A particle in a convex pentagon

The vertices are A(8, 0), B(9, 2), C(7, 5), D(4, 6) and E(0, 1). Bound the lowest eigenvalue λ of the continuum −∇² with hard walls.

Bounds are rounded outwards (lower ones down, upper ones up), and mean energies are rounded up. Gaps and errors come from the printed bounds.

Each side has a linear function d that vanishes on it, and a point's distance from it is d/|∇d|.

side | function | length | value at (5, 3) | length/distance
AB | d₁ = y + 16 − 2x | √5 | 9 | 5/9
BC | d₂ = 31 − 3x − 2y | √13 | 10 | 13/10
CD | d₃ = 22 − x − 3y | √10 | 8 | 5/4
DE | d₄ = 5x + 4 − 4y | √41 | 17 | 41/17
EA | d₅ = x + 8y − 8 | √65 | 21 | 65/21

The area is S = 32.5, the perimeter P = 23.469, and the last column adds up to Q = 8.6126. As 44d₃ + 5d₄ + 19d₅ = 836, the inradius is R ≤ 836/(44√10 + 5√41 + 19√65) ≤ 2.578. With j = 2.4048255… the first zero of J₀, the classical inequalities for convex regions give:

name | inequality | bound
Hersch | λ ≥ (π/2R)² | 0.3712
Makai | λ ≥ (πP/4S)² | 0.3216
Faber–Krahn | λ ≥ πj²/S | 0.5590
Pólya–Szegő | λ ≤ j²Q/2S | 0.7663
Pólya | λ ≤ (πP/2S)² | 1.287

Next, |∇ψ|² = (1/10)(∂xψ + 3∂yψ)² + (1/10)(3∂xψ − ∂yψ)². The longest chords in these directions are (44/25)×(1, 3) (between D and (56/25, 18/25)) and (44/19)×(3, −1) (between A and (20/19, 44/19)). On a chord t×v, the squared derivative along v costs at least π²/t², so λ ≥ π²(125/3872 + 361/19360) ≥ 0.5026.

Barta's bound is the infimum of −∇²φ/φ for a positive φ. With φ = d₁^0.5 d₂^0.7 d₃^0.4 d₄^0.9 d₅^0.9 that ratio is

1.25/d₁² + 2.73/d₂² + 2.4/d₃² + 3.69/d₄² + 5.85/d₅² − 2.8/(d₁d₂) + 0.4/(d₁d₃) + 12.6/(d₁d₄) − 5.4/(d₁d₅) − 5.04/(d₂d₃) + 8.82/(d₂d₄) + 23.94/(d₂d₅) − 5.04/(d₃d₄) + 18/(d₃d₅) + 43.74/(d₄d₅).

Exact Bernstein coefficients on 18 triangles show it to be at least 0.42. At (5.4, 3.2), where d = (8.4, 8.4, 7, 18.2, 23), it is 0.4218. This bound is below Faber–Krahn's.

Crouzeix–Raviart elements prove λ₂ ≥ 1.35, so Temple's bound is mean − variance/(1.35 − mean). The trial states are d₁d₂d₃d₄d₅ times a polynomial. The mean energy and variance below belong to the polynomial that is best for Temple, and Rayleigh's upper bound has its own.

degree | terms | mean | variance | Temple | Rayleigh | gap/Rayleigh | time
0 | 1 | 0.9143 | 0.693 | no bound | 0.9143 | – | 9 ms
1 | 3 | 0.69684 | 0.0922 | 0.5556 | 0.6839 | 19% | 9 ms
2 | 6 | 0.7133 | 0.0840 | 0.5813 | 0.6601 | 12% | 10 ms
4 | 15 | 0.8243 | 0.10886 | 0.6172 | 0.6534 | 5.5% | 20 ms
6 | 28 | 0.8285 | 0.1047 | 0.6277 | 0.6516 | 3.7% | 40 ms
8 | 45 | 0.82321 | 0.1011 | 0.6312 | 0.65104 | 3.0% | 60 ms

Lehmann–Goerisch with 626 quintic finite-element functions gives 0.6506569 ≤ λ ≤ 0.6506572. Measured from the latter, Temple's error at degree 8 is about 51 times Rayleigh's. At C, with 142.1°, ψ grows as r^1.27, but these polynomials as r².